Moment hierarchy for the spin-1 Heisenberg model on a bond-depleted kagome lattice, J = (1, 1, 1)

Spins 1 sit on an infinite kagome lattice with 1/6 of its bonds removed. Its 2D cell has nine sites (A1 to A3, B1 to B6), and B4(0,−1) is B4 shifted by (0,−1) cells. Each cell's 15 bonds form three symmetry classes:
class 1, J₁ = 1: A1–B1, A1–B3, A2–B2, A2–B4(0,−1), A3–B5(−1,1), A3–B6 (making three-site paths)
class 2, J₂ = 1: A1–A2(1,0), A1–A3(1,0), A2–A3 (making triangles)
class 3, J₃ = 1: B1–B2, B1–B5, B2–B5, B3–B4, B3–B6, B4–B6 (making triangles)
H = Σ J Sᵢ·Sⱼ counts each bond once, with ħ = 1. Bound the ground-state energy per site, e.

Bounds and proved ranges are rounded outwards (lower ends down, upper ends up). Gaps and percentages come from the printed numbers.

Let c₁, c₂, c₃ be the means of ⟨S·S⟩ over each class. Then e = (2/3)c₁ + (1/3)c₂ + (2/3)c₃. Adding angular momenta shows 2c₁ ≥ −3 on a two-arm star (A1, B1, B3), 2c₁ + 2c₂ ≥ −5 on a four-arm star (A1, B1, B3, A2(1,0), A3(1,0)) and 3c₃ ≥ −3 on a triangle (B1, B2, B5). Multiplying by 1/6, 1/6 and 2/9 and summing gives e ≥ −2.0000.

Any state bounds e from above. These repeat a unit along the given cell vectors, perhaps with commuting or disjoint gates on top, so that interval arithmetic can evaluate them on the infinite lattice.
optimized unit | repeated by | e ≤
nine unentangled spins | (1,0) (0,1) | −1.1666
nine spins with 15 commuting gates exp(−iθSᶻSᶻ), one a bond, in local axes | (1,0) (0,1) | −1.4272
three 9-site clusters | (1,1) (1,−2) | −1.3653
one 9-site cluster joined by three 3-site gates | (1,0) (0,1) | −1.4887

The matrix ⟨P†Q⟩ over any list of operators is positive semidefinite in every state. A ground state averaged over symmetries keeps its energy, so entries can be equated under translations and 6 point operations, and many vanish or coincide by spin symmetries and time reversal. Optimizing over the remaining entries, or moments, is a semidefinite program, whose dual certificate is verified in interval arithmetic. Lists are centred on A1 and B1, with 1 included, and reach is the sum of an operator's sites' distances from the centre, in bonds. For example, with A1, B1, A2(1,0) as sites 0 to 2, the matrix's real part, summed over components, includes
P \ Q | S₀ | S₁ | S₂ | iS₀×S₁ | iS₀×S₂
S₀ | 2 | c₁ | c₂ | −c₁ | −c₂
S₁ | c₁ | 2 | ⟨S₁·S₂⟩ | c₁ | 0
S₂ | c₂ | ⟨S₁·S₂⟩ | 2 | 0 | c₂
iS₀×S₁ | −c₁ | c₁ | 0 | 4 − c₁ − ⟨(S₀·S₁)²⟩ | 2⟨S₁·S₂⟩ − Re⟨(S₀·S₁)(S₀·S₂)⟩
iS₀×S₂ | −c₂ | 0 | c₂ | 2⟨S₁·S₂⟩ − Re⟨(S₀·S₁)(S₀·S₂)⟩ | 4 − c₂ − ⟨(S₀·S₂)²⟩

rung | operators added (how many at each centre) | moments | e ≥ | relative gap to −1.4887 | uncertified c₁, c₂, c₃ | seconds
1 | Sᵢ to reach 1 (5+4) | 8 | −2.3334 | 57% | −2.00, −1.00, −1.00 | <0.1
2 | Sᵢ to reach 4 (37+37) | 107 | −2.3334 | 57% | −2.00, −1.00, −1.00 | <0.1
3 | Sᵢ·Sⱼ on bonds to reach 4 (15+10) | 161 | −2.3334 | 57% | −2.00, −1.00, −1.00 | <0.1
4 | Sᵢ×Sⱼ on bonds to reach 6 (34+27) | 407 | −1.6421 | 10% | −1.34, −0.65, −0.80 | 0.2
5 | rank-2 SᵢSⱼ on bonds to reach 4 (15+10) | 407 | −1.6421 | 10% | −1.34, −0.65, −0.80 | 0.2
6 | products of spins two steps apart to reach 3 (51+27) | 980 | −1.6239 | 9.1% | −1.31, −0.63, −0.81 | 0.8
7 | three-spin products to reach 2 (24+12) | 1320 | −1.6096 | 8.1% | −1.33, −0.61, −0.78 | 1
8 | Sᵢ to reach 5 (57+57); Sᵢ·Sⱼ on bonds to reach 6 (34+27); Sᵢ×Sⱼ on bonds to reach 8 (52+50); rank-2 SᵢSⱼ on bonds to reach 6 (34+27); products of spins two steps apart to reach 4 (93+69); three-spin products to reach 5 (88+52) | 4350 | −1.5892 | 6.8% | −1.32, −0.60, −0.76 | 29
Rank 2 is the symmetric traceless part of the tensor product, and pairs two steps apart get all three products. Three-spin products live on connected triples, as Sᵢ(Sⱼ·Sₖ) and Sᵢ·(Sⱼ×Sₖ). The levels of a two-arm star require 2c₁ ≥ −3, but rungs 1, 2 and 3 have −4.00, −4.00 and −4.00. Rung 4 has −2.68.

Starting from rung 7's −1.6096, each group of operators is either dropped or extended by one shell, and the extensions' gains were used to choose rung 8:
operators | e ≥ if dropped | next reach (how many) | moments | e ≥ if extended
Sᵢ | −1.6810 | 5 (57+57) | 1672 | −1.6077
Sᵢ·Sⱼ on bonds | −1.6248 | 5 (27+22) | 1460 | −1.6090
Sᵢ×Sⱼ on bonds | −1.6817 | 7 (48+45) | 1672 | −1.6057
rank-2 SᵢSⱼ on bonds | −1.6096 | 5 (27+22) | 1460 | −1.6096
products of spins two steps apart | −1.6211 | 4 (93+69) | 1944 | −1.6054
three-spin products | −1.6239 | 3 (56+32) | 1741 | −1.5998
Dropping Sᵢ×Sⱼ on bonds costs most, 0.0721 or 60% of that rung's gap. Of the extensions that were run, that of three-spin products gains most, 0.0098 or 8.1% of that rung's gap.

Rung 8 raises the −2.0000 worked out above to −1.5892, with a separate certificate that isn't printed. So −1.5892 ≤ e ≤ −1.4887, which is 0.3221 to 0.4226 below the unentangled state's −1.1666. Diagonalizing 9 sites with periods (1,0) (0,1) gives an uncertified −1.6116, which the lower bound rules out for the infinite lattice. Minimizing and maximizing a mean under rung 7 and e ≤ −1.4887 bounds it too.
symmetry-averaged mean | rung 8, uncertified | best trial state | proved range
c₁ | −1.320 | −1.271 | −1.493 to −0.906
c₂ | −0.600 | −0.538 | −0.854 to −0.090
c₃ | −0.764 | −0.694 | −0.910 to −0.524
S·S on A1–B4 (2 steps) | 0.431 | not run | −0.167 to 0.835
S·S on A1–B5(0,1) (2 steps) | 0.404 | not run | −0.267 to 0.835
S·S on A1–B2(0,1) (3 steps) | 0.264 | not run | −0.844 to 0.998
S·S on A1–A2 (3 steps) | −0.340 | not run | not run
S·S on A1–B4(0,−1) (4 steps) | 0.327 | not run | not run

At other values of J₃, rung 7 and a state with commuting gates, its repeating unit and angles chosen afresh for each row, give these bounds, beside the rung's uncertified means:
J₃ | e ≥ | e ≤ | relative gap | c₁ | c₂ | c₃ | S·S on A1–B4
0.25 | −1.2397 | −1.1325 | 9.5% | −1.41 | −0.56 | −0.67 | 0.44
0.5 | −1.3571 | −1.2236 | 11% | −1.39 | −0.57 | −0.73 | 0.45
0.75 | −1.4814 | −1.3227 | 12% | −1.36 | −0.59 | −0.76 | 0.45
1.25 | −1.7407 | −1.5355 | 13% | −1.31 | −0.62 | −0.79 | 0.45
1.5 | −1.8744 | −1.6466 | 14% | −1.28 | −0.64 | −0.81 | 0.45
2 | −2.1479 | −1.8749 | 15% | −1.22 | −0.68 | −0.83 | 0.44